BeB⁸⁺ at a bond length of 4, lowest π state: bounding the mean distance from the nucleus of charge 4 from both sides by a moment bootstrap

An electron moves around two fixed nuclei on the z axis: A, of charge 5, at z = −2, and B, of charge 4, at z = 2. The boron nucleus is A, not B. The electron's distances are a from A and b from B. E is the lowest level with angular momentum 1 about the z axis. In atomic units, without the constant Coulomb energy between A and B,
  H = −∇²/2 + V, with V = −5/a − 4/b.
Take it as known from a trial state that E ≤ −4.11764. The trial state's other means are not bounds, however. The task is to bound the mean distance from the nucleus of charge 4 in the exact state, without a basis set.

Use the prolate spheroidal coordinates λ = (a + b)/4 and μ = (a − b)/4, and let p = λ² − μ², so that λ ≥ 1, −1 ≤ μ ≤ 1 and V = μ/(2p) − 9λ/(2p). The lowest state is unique and has no nodes beyond those that its symmetry forces, so it is χ times a function of λ and μ, where χ = x + iy. As ∇²χ = 0, ∇²(χf) = χΔf, where Δf = ∇²f + 2∇χ·∇f/χ. Then
  |∇λ|² = (λ² − 1)/(4p), |∇μ|² = (1 − μ²)/(4p), ∇λ·∇μ = 0, Δλ = λ/p, Δμ = −μ/p.
The quantity to bound is the mean of O = 2λ − 2μ. In the trial state, which comes from a large variational calculation, this mean is about 4.06 (computed).

Let ψ be the lowest state, ⟨X⟩ the mean of X with weight |ψ|², and g = ∇ ln(ψ/χ). For any function f, ⟨f(H − E)⟩ = 0, which after integrating by parts reads
  ⟨f|g|²/2 + f(V − E) − Δf/4⟩ = 0.
For any vector field Y, integrating by parts gives
  ⟨Y·g + div Y/2⟩ = 0,
where div includes the weight |χ|², so that div(h∇v) = ∇h·∇v + hΔv. Here Y and ∇f must stay bounded near the charges, have no jumps, and grow at most like a power, so that no boundary term is left. The bootstrap keeps a few of these identities, forgets that they come from a wave function, and allows any probability distribution of the configuration and of g that satisfies them. The bound is the most extreme mean of any allowed distribution. An identity that this distribution already satisfies can't improve it alone. One that it violates may not either, if other distributions tie with it. To prove a bound, add the identities with multipliers, so that f and Y become sums. Completing the square in g gives
  ⟨f(V − E) − Δf/4 + div Y/2 − |Y|²/(2f)⟩ ≤ 0, provided that f ≥ 0.
As f ≥ 0, this stays true with E raised to −4.11764. Call the function in these brackets U. Then if O + U ≥ C everywhere, ⟨O⟩ ≥ C, and if O − U ≤ C everywhere, ⟨O⟩ ≤ C. “Proved” means that this was verified rigorously for all configurations by Bernstein subdivision. Proved bounds are rounded outwards. Limits are for ε → 0⁺, and a vanishing probability can still add to a mean that is large there. The distributions are rounded, so they meet even the kept identities only to within about 3% of their terms.

Each round scans a list of 26 simple identities for single additions, taking each f with its matching Y. It also looks for groups, by adding all the identities up to some degree and, if they gain, dropping the least useful in turn. It sets aside additions that gain too little, are numerically doubtful, or would bring more than 6 new identities or 14 in all. Of the rest it keeps the one with the largest estimate of ln(old gap/new gap)/(n + 1), even if another has a better bound. Here n is the number of identities added, and the gap is to the trial state's mean of O. Any other additions shown are picked afterwards, and only if their bounds are worse and don't nearly tie. The tests on the distributions also come afterwards, and play no part in the choice.

First the lower bound. Start with (1) and (2):
  (1) f = 1: ⟨|g|²⟩/2 + ⟨μ/p⟩/2 − 9⟨λ/p⟩/2 − E = 0.
  (2) Y = ∇λ: ⟨∇λ·g⟩ + ⟨λ/p⟩/2 = 0.
With f = 0.007 and Y = 0.1∇λ, ⟨O⟩ ≥ 0.1 is proved.
The allowed distribution with the smallest ⟨O⟩ is about this one (computed), which no wave function has:
  probability 1 at λ = 1.075, μ = 1 (on the axis, 0.15 from B), with g = −14.3∇λ

Round 1. Some of the candidate identities, tested on this distribution with E = −4.11764:
  (3) Y = μ²∇λ: ⟨μ²∇λ·g⟩ + ⟨λμ²/p⟩/2 = 0.
    Here the left side is −3.58 + 3.45 ≈ −0.13.
  (4) f = μ: ⟨μ|g|²⟩/2 + ⟨μ/p⟩/4 − 9⟨λμ/p⟩/2 + ⟨μ²/p⟩/2 − E⟨μ⟩ = 0.
    Here the left side is 25.6 + 1.6 − 31.1 + 3.2 + 4.1 ≈ 3.4.
  (5) Y = μ∇μ: ⟨μ∇μ·g⟩ + ⟨1/p⟩/8 − 5⟨μ²/p⟩/8 = 0.
    Here the left side is 0 + 0.80 − 4.02 ≈ −3.22.
  (6) Y = μ∇λ: ⟨μ∇λ·g⟩ + ⟨λμ/p⟩/2 = 0.
    Here the left side is −3.58 + 3.45 ≈ −0.13.
  (7) Y = ∇μ: ⟨∇μ·g⟩ − ⟨μ/p⟩/2 = 0.
    Here the left side is 0 − 3.21 ≈ −3.21.
Adding identities to those kept so far would give (computed):
  (3): no gain (meaning under about 1% of what is left to gain)
  (4) and (5): ⟨O⟩ ≥ 3.1
  (6): no gain
  (7): ⟨O⟩ ≥ 0.3
Keep (4) and (5). Leaving one of them out would give, for example (computed):
  (5) alone: ⟨O⟩ ≥ 2.5
  (4) alone: no gain
With f = 3.06 + 0.3μ and Y = 15.7∇λ − 14.4μ∇μ, ⟨O⟩ ≥ 3.12 is proved.
The allowed distribution with the smallest ⟨O⟩ is about this one (computed), which no wave function has:
  probability 0.73 at λ = 1.199, μ = −0.81 (0.78 from A), with g = −5.57∇λ − 4.14∇μ
  probability 0.27 at λ = 1.214, μ = 0.8 (0.83 from B), with g = −4.76∇λ + 3.49∇μ

Round 2. Some of the candidate identities, tested on this distribution with E = −4.11764:
  (8) f = λμ: ⟨λμ|g|²⟩/2 + ⟨λμ²/p⟩/2 − 9⟨λ²μ/p⟩/2 − E⟨λμ⟩ = 0.
    Here the left side is −1.61 + 0.49 + 3.18 − 1.84 ≈ 0.22.
  (9) Y = λμ∇λ: ⟨λμ∇λ·g⟩ + 5⟨λ²μ/p⟩/8 − ⟨μ/p⟩/8 = 0.
    Here the left side is 0.375 − 0.441 + 0.062 ≈ −0.004.
  (7) as above.
    Here the left side is −0.231 + 0.249 ≈ 0.018.
  (10) f = λ: ⟨λ|g|²⟩/2 − ⟨λ/p⟩/4 − 9⟨λ²/p⟩/2 + ⟨λμ/p⟩/2 − E⟨λ⟩ = 0.
    Here the left side is 3.47 − 0.38 − 8.19 − 0.30 + 4.95 ≈ −0.45.
  (11) Y = λ∇λ: ⟨λ∇λ·g⟩ + 5⟨λ²/p⟩/8 − ⟨1/p⟩/8 = 0.
    Here the left side is −0.90 + 1.14 − 0.16 ≈ 0.08.
  (12) Y = μ³∇μ: ⟨μ³∇μ·g⟩ + 3⟨μ²/p⟩/8 − 7⟨μ⁴/p⟩/8 = 0.
    Here the left side is 0.229 + 0.308 − 0.468 ≈ 0.069.
Adding identities to those kept so far would give (computed):
  (8) and (9): no gain
  (7): no gain
  (10) and (11): ⟨O⟩ ≥ 3.25
  (12): ⟨O⟩ ≥ 3.58
Keep (12). With f = 3.1 + 0.32μ and Y = 15.6∇λ + (7μ³ − 20.1μ)∇μ, ⟨O⟩ ≥ 3.56 is proved.
One more round was tried, but did not end in a better proved bound.

Now the upper bound. Start with (1) and (2).
No bound is found with these alone, so the search first adds (4), (5), (6), (10), (11) and (13):
  (13) Y = λ∇μ: ⟨λ∇μ·g⟩ − ⟨λμ/p⟩/2 = 0.
With f = 0.2033 + 1.908λ − 2.1108μ and Y = (2.177 + 9.45λ − 10.47μ)∇λ + (9.43λ − 10.631μ)∇μ, ⟨O⟩ ≤ 4.0694 is proved.
The allowed distribution with the largest ⟨O⟩ is about this one (computed), which no wave function has:
  probability 0.802 at λ = 1.21, μ = −0.8 (0.82 from A), with g = −5.23∇λ − 4.74∇μ
  probability 0.11 at λ = 1.2, μ = −0.6 (1.2 from A), with g = −5.27∇λ − 4.71∇μ
  probability 0.073 at λ = 1.22, μ = −1 (on the axis, 0.44 from A), with g = −5.21∇λ − 4.77∇μ
  probability 0.015 at λ = 5, μ = 1 (on the axis, 8.0 from B), with g = −5.1∇λ − 4.78∇μ

Round 1. Some of the candidate identities, tested on this distribution with E = −4.11764:
  (14) Y = μ²∇μ: ⟨μ²∇μ·g⟩ + ⟨μ/p⟩/4 − 3⟨μ³/p⟩/4 = 0.
    Here the left side is −0.293 − 0.247 + 0.502 ≈ −0.038.
  (15) f = μ²: ⟨μ²|g|²⟩/2 − ⟨1/p⟩/8 + 5⟨μ²/p⟩/8 − 9⟨λμ²/p⟩/2 + ⟨μ³/p⟩/2 − E⟨μ²⟩ = 0.
    Here the left side is 2.04 − 0.15 + 0.51 − 4.42 − 0.33 + 2.64 ≈ 0.29.
  (3) as above.
    Here the left side is −0.513 + 0.492 ≈ −0.021.
  (16) Y = λμ∇μ: ⟨λμ∇μ·g⟩ + ⟨λ/p⟩/8 − 5⟨λμ²/p⟩/8 = 0.
    Here the left side is 0.457 + 0.186 − 0.614 ≈ 0.029.
  (17) f = λ³: ⟨λ³|g|²⟩/2 + 3⟨λ/p⟩/8 − 9⟨λ³/p⟩/8 − 9⟨λ⁴/p⟩/2 + ⟨λ³μ/p⟩/2 − E⟨λ³⟩ = 0.
    Here the left side is 11.6 + 0.6 − 2.5 − 13.6 − 0.8 + 14.9 ≈ 10.2.
  (18) Y = λ³∇λ: ⟨λ³∇λ·g⟩ + 7⟨λ⁴/p⟩/8 − 3⟨λ²/p⟩/8 = 0.
    Here the left side is −3.71 + 2.64 − 0.68 ≈ −1.75.
  (7) as above.
    Here the left side is −0.492 + 0.494 ≈ 0.002.
Adding identities to those kept so far would give (computed):
  (14): ⟨O⟩ ≤ 4.0684
  (3) and (15): ⟨O⟩ ≤ 4.0676
  (16): no gain
  (17) and (18): ⟨O⟩ ≤ 4.0628
  (7): ⟨O⟩ ≤ 4.0690
Keep (17) and (18). With f = 0.2158 + 1.866λ − 2.083μ + 0.002λ³ and Y = (2.038 + 9.42λ − 10.324μ − 0.01λ³)∇λ + (9.3λ − 10.494μ)∇μ, ⟨O⟩ ≤ 4.0631 is proved.
The allowed distribution with the largest ⟨O⟩ is about this one (computed), which no wave function has:
  probability 0.754 at λ = 1.31, μ = −0.8 (1.0 from A), with g = −5.22∇λ − 4.75∇μ
  probability 0.22 at λ = 1.069, μ = −0.85 (0.44 from A), with g = −5.24∇λ − 4.73∇μ
  probability 0.026 at λ = 2, μ = 1 (on the axis, 2.0 from B), with g = −5.57∇λ − 4.31∇μ

Round 2. Some of the candidate identities, tested on this distribution with E = −4.11764:
  (7) as above.
    Here the left side is −0.471 + 0.498 ≈ 0.027.
  (19) Y = λ²∇μ: ⟨λ²∇μ·g⟩ − ⟨λ²μ/p⟩/2 = 0.
    Here the left side is −0.710 + 0.718 ≈ 0.008.
  (9) as above.
    Here the left side is 0.703 − 0.897 + 0.125 ≈ −0.069.
  (3) as above.
    Here the left side is −0.526 + 0.505 ≈ −0.021.
Adding identities to those kept so far would give (computed):
  (7): ⟨O⟩ ≤ 4.0612
  (19): ⟨O⟩ ≤ 4.0616
  (9): ⟨O⟩ ≤ 4.0610
  (3): ⟨O⟩ ≤ 4.0615
Keep (9). With f = 0.2116 + 1.893λ − 2.1058μ + 0.0013λ³ and Y = (2.075 + 9.51λ − 10.384μ − 0.05λμ − 0.007λ³)∇λ + (9.4λ − 10.602μ)∇μ, ⟨O⟩ ≤ 4.0612 is proved.
One more round was tried, but did not end in a better proved bound.

Together, 3.56 ≤ ⟨O⟩ ≤ 4.0612.